Bounds from closed walks for the Hubbard model on a two-dimensional net with four-rings, hexagons and four sites per cell at n = 1

Spin-½ electrons move on an infinite two-dimensional lattice with sites A, B, C and D in each cell. Each cell's bonds, with the far end's cell offset in brackets, are of four types:
  α: A–B, C–D, with t = 1
  β: A–D, with t = 1
  γ: B–C, with t = 1
  δ: C–B(1,0), B–C(0,1), with t = 0.5
Coordination numbers are 2 for A and D, and 4 for B and C.

  H = −Σ_bonds t T_ij + Σ_sites U d_i,

with T_ij = Σ_σ (c†_iσ c_jσ + h.c.), n_i = n_i↑ + n_i↓ and d_i = n_i↑ n_i↓. Here U = 16. There is n = 1 electron per site, and e is the ground-state energy per site. What do closed walks prove about e and ⟨d⟩?

Bounds are rounded outwards (lower ones down, upper ones up). Gaps come from the printed bounds, as does the percentage after “at least”, which is rounded down.

The Langer–Mattis bound. The lattice is bipartite, with A and C on one side and B and D on the other, so averaging over particle–hole conjugation makes every ⟨n_iσ⟩ = ½. Then b_iσ = (2n_i,−σ − 1)c_iσ has {b, b†} = 1 and ⟨{c, b†}⟩ = 0, so c and b obey Pauli's principle as two orbitals would. Since d = (c†b + b†c)/4 + n_σ/2, H is quadratic in them apart from U/4 per site, and a level ε of the hopping matrix gives the block [[ε, 2], [2, 0]] for each spin. Filling the negative levels gives
  e ≥ 4 − avg √(ε² + 16),
where avg is the mean over that matrix's spectrum. The Fermi sea in a staggered magnetic field ±Δ has ⟨d_i⟩ = ¼ − m_i², m_i being its staggered shift of ⟨n_i↑⟩. With |U|m² ≥ 2Δm − Δ²/|U|,
  e ≤ 4 + Δ²/16 − avg √(ε² + Δ²).

At wave vector k the levels solve ε⁴ − (4.5 + cos k₁ + cos k₂ + 0.5 cos(k₁ + k₂))ε² + 0.5 + 0.5 cos(k₁ + k₂) = 0. Let w count the walks of j steps to each site, weighted by the product of their t. Then Σw², averaged over the start, is M_2j = avg ε^2j.
  From A (and likewise D), by j:
    1: 1 on B, D. Σw² = 2.
    2: 2 on A, C; 0.5 on C(−1,0), C(0,1). Σw² = 8.5.
    3: 4.5 on B; 4 on D; 1 on B(0,−1), B(1,0); 0.5 on B(−1,0), D(−1,0), B(0,1), D(0,1); 0.25 on B(−1,−1), B(1,1). Σw² = 39.375.
    4: 9.5 on C; 8.5 on A; 3.375 on C(−1,0), C(0,1); 1 on A(−1,0), A(0,−1), C(0,−1), A(0,1), A(1,0), C(1,0); 0.75 on C(−1,−1), C(1,1); 0.5 on C(−1,1); 0.25 on C(−2,0), A(−1,−1), C(0,2), A(1,1); 0.125 on C(−2,−1), C(1,2). Σw² = 192.9375.
    5: 21.375 on B; 18 on D; 7.125 on B(0,−1), B(1,0); 4.75 on B(−1,0), B(0,1); 4.375 on D(−1,0), D(0,1); 2.75 on B(−1,−1), B(1,1); 2 on D(0,−1), D(1,0); 1 on 3 sites; 0.5 on 4 sites; 0.375 on B(−1,−2), B(2,1); 0.25 on 6 sites; 0.125 on D(−2,−1), D(1,2); 0.0625 on B(−2,−2), B(2,2). Σw² ≈ 993.65.
  From B (and likewise C), by j:
    1: 1 on A, C; 0.5 on C(−1,0), C(0,1). Σw² = 2.5.
    2: 2.5 on B; 2 on D; 0.5 on B(−1,0), D(−1,0), B(0,−1), B(0,1), D(0,1), B(1,0); 0.25 on B(−1,−1), B(1,1). Σw² = 11.875.
    3: 5 on C; 4.5 on A; 2.375 on C(−1,0), C(0,1); 1 on A(−1,0), A(0,1); 0.5 on C(−1,−1), C(−1,1), A(0,−1), C(0,−1), A(1,0), C(1,0), C(1,1); 0.25 on C(−2,0), A(−1,−1), C(0,2), A(1,1); 0.125 on C(−2,−1), C(1,2). Σw² = 60.5625.
    4: 11.875 on B; 9.5 on D; 3.75 on 4 sites; 3.375 on D(−1,0), D(0,1); 2 on B(−1,−1), B(1,1); 1 on D(0,−1), D(1,0); 0.75 on D(−1,−1), D(1,1); 0.5 on 3 sites; 0.25 on 10 sites; 0.125 on D(−2,−1), D(1,2); 0.0625 on B(−2,−2), B(2,2). Σw² = 41323/128.
Carried on to j = 6, this gives M_2 = (2 × 2 + 2 × 2.5)/4 = 2.25, M_4 = (2 × 8.5 + 2 × 11.875)/4 = 10.1875, M_6 = (2 × 39.375 + 2 × 60.5625)/4 = 49.96875, M_8 = 66019/256, M_10 ≈ 1389.6 and M_12 ≈ 7761.8. Numbers marked ≈ are rounded from exact fractions, which the later steps use.

In x = ε², the square root has negative even derivatives and positive odd ones. So Gauss's quadrature overestimates its mean, and Radau's, with an extra node at x = 0, underestimates it.
  One Gauss node, at M_2: e ≥ 4 − √(2.25 + 16) ≥ −0.2721.
  One Radau node, at M_4/M_2 = 163/36 with weight M_2²/M_4 = 81/163, and Δ = 7.9: 4 + 3.900625 − (82/163) × 7.9 − (81/163)√(163/36 + 62.41) gives e ≤ −0.1392.
More nodes are zeros of the orthogonal polynomials P_(j+1) = εP_j − a_j P_(j−1), with a_j = 2.25, 41/18, 2213/2952, ≈2.9576, ≈1.6975, ≈0.80320. An equation with ≈ has rounded coefficients, and the nodes solve the exact one. Each sum is of weight × square root, and its bound is certified from unrounded values.
  Gauss, to M_6: 1312x² − 6924x + 2213 = 0 at 0.34174 and 4.93570; 0.58462 × 4.04249 + 0.41538 × 4.57555 ≈ 4.26391, so e ≥ −0.2640.
  Radau, to M_8, Δ = 7.9: 35408x² − 291588x + 533893 = 0 at 2.74793 and 5.48716; 0.44679 × 7.90000 + 0.28678 × 8.07205 + 0.26643 × 8.23997 ≈ 8.03992, so e ≤ −0.1392.
  Gauss, to M_10: x³ − 9.9326x² + 24.037x − 2.8632 ≈ 0 at 0.125550, 3.790410 and 6.016623; 0.506122 × 4.015663 + 0.352627 × 4.448641 + 0.141251 × 4.692187 ≈ 4.263902, so e ≥ −0.2640.
  Radau, to M_12, Δ = 7.9: x³ − 10.736x² + 30.651x − 14.974 ≈ 0 at 0.61240, 3.98044 and 6.14295; 0.36136 × 7.90000 + 0.16243 × 7.93866 + 0.35828 × 8.14803 + 0.11793 × 8.27967 ≈ 8.03992, so e ≤ −0.1392.
Walks of 16, 24 or 32 steps give −0.2640 ≤ e ≤ −0.1392, in <0.1 s. By Radau's rule the lower formula is at most −0.2639.

Anderson's bound instead spreads one cell of H − μN over equivalent terms of an operator h on the sites B00 A01 B01 C01 D01 B11, numbered from 1, and takes its lowest level over all particle numbers. Sites are named by position, so B10 is site B of cell (1,0). The best weights, at μ = 8, round to
  h = −0.54 T_23 − 1.46 T_45 − T_25 − T_34 − (T_14 + T_46)/2 + 13.4 d_2 + 18.6 d_5 + 0.03(d_1 + d_6)/2 + 3.13 d_3 + 28.84 d_4 − 6.7 n_2 − 9.3 n_5 − 0.01(n_1 + n_6)/2 − 1.57 n_3 − 14.42 n_4.
With 0, 1, 2, … electrons the lowest levels are about 0.00, −14.92, −24.55, −31.05, −32.756, −32.777, −32.782, −32.772, −32.746, −31.05, −24.55, −14.92, 0.00. The proved minimum gives e ≥ [−32.7816 + 8 × 4]/4 = −0.1954.
Below, U varies, and the best bounds' gap is relative to |upper bound|.
U | Langer–Mattis | cluster | upper bound | gap
4 | −0.6827 | −0.6116 | −0.4916 | 24%
8 | −0.4593 | −0.3666 | −0.2713 | 35%
16 | −0.2640 | −0.1954 | −0.1392 | 40%
32 | −0.1383 | −0.0990 | −0.0701 | 41%
64 | −0.0701 | −0.0495 | −0.0351 | 41%
The cluster is better in every row. At large U the two formulas tend to −4.5/|U| and −2.25/|U|.

At U = 16, a matrix-product state of bond dimension 120 on independent strips improves the upper bound to −0.1871, so at least 38% of the gap between the two 32-step bounds lies on the upper side. Thus −0.1954 ≤ e ≤ −0.1871. The lower bound comes from the cluster, as worked above. Since e is concave in U with slope ⟨d⟩, the chord to U = 32 gives ⟨d⟩ ≥ (−0.0990 + 0.1871)/16 ≥ 0.005, and that to U = 8 gives ⟨d⟩ ≤ (−0.1871 + 0.3666)/8 ≤ 0.023. Uncertified, the lower formula's slope is 0.015, and the best trial state has 0.011.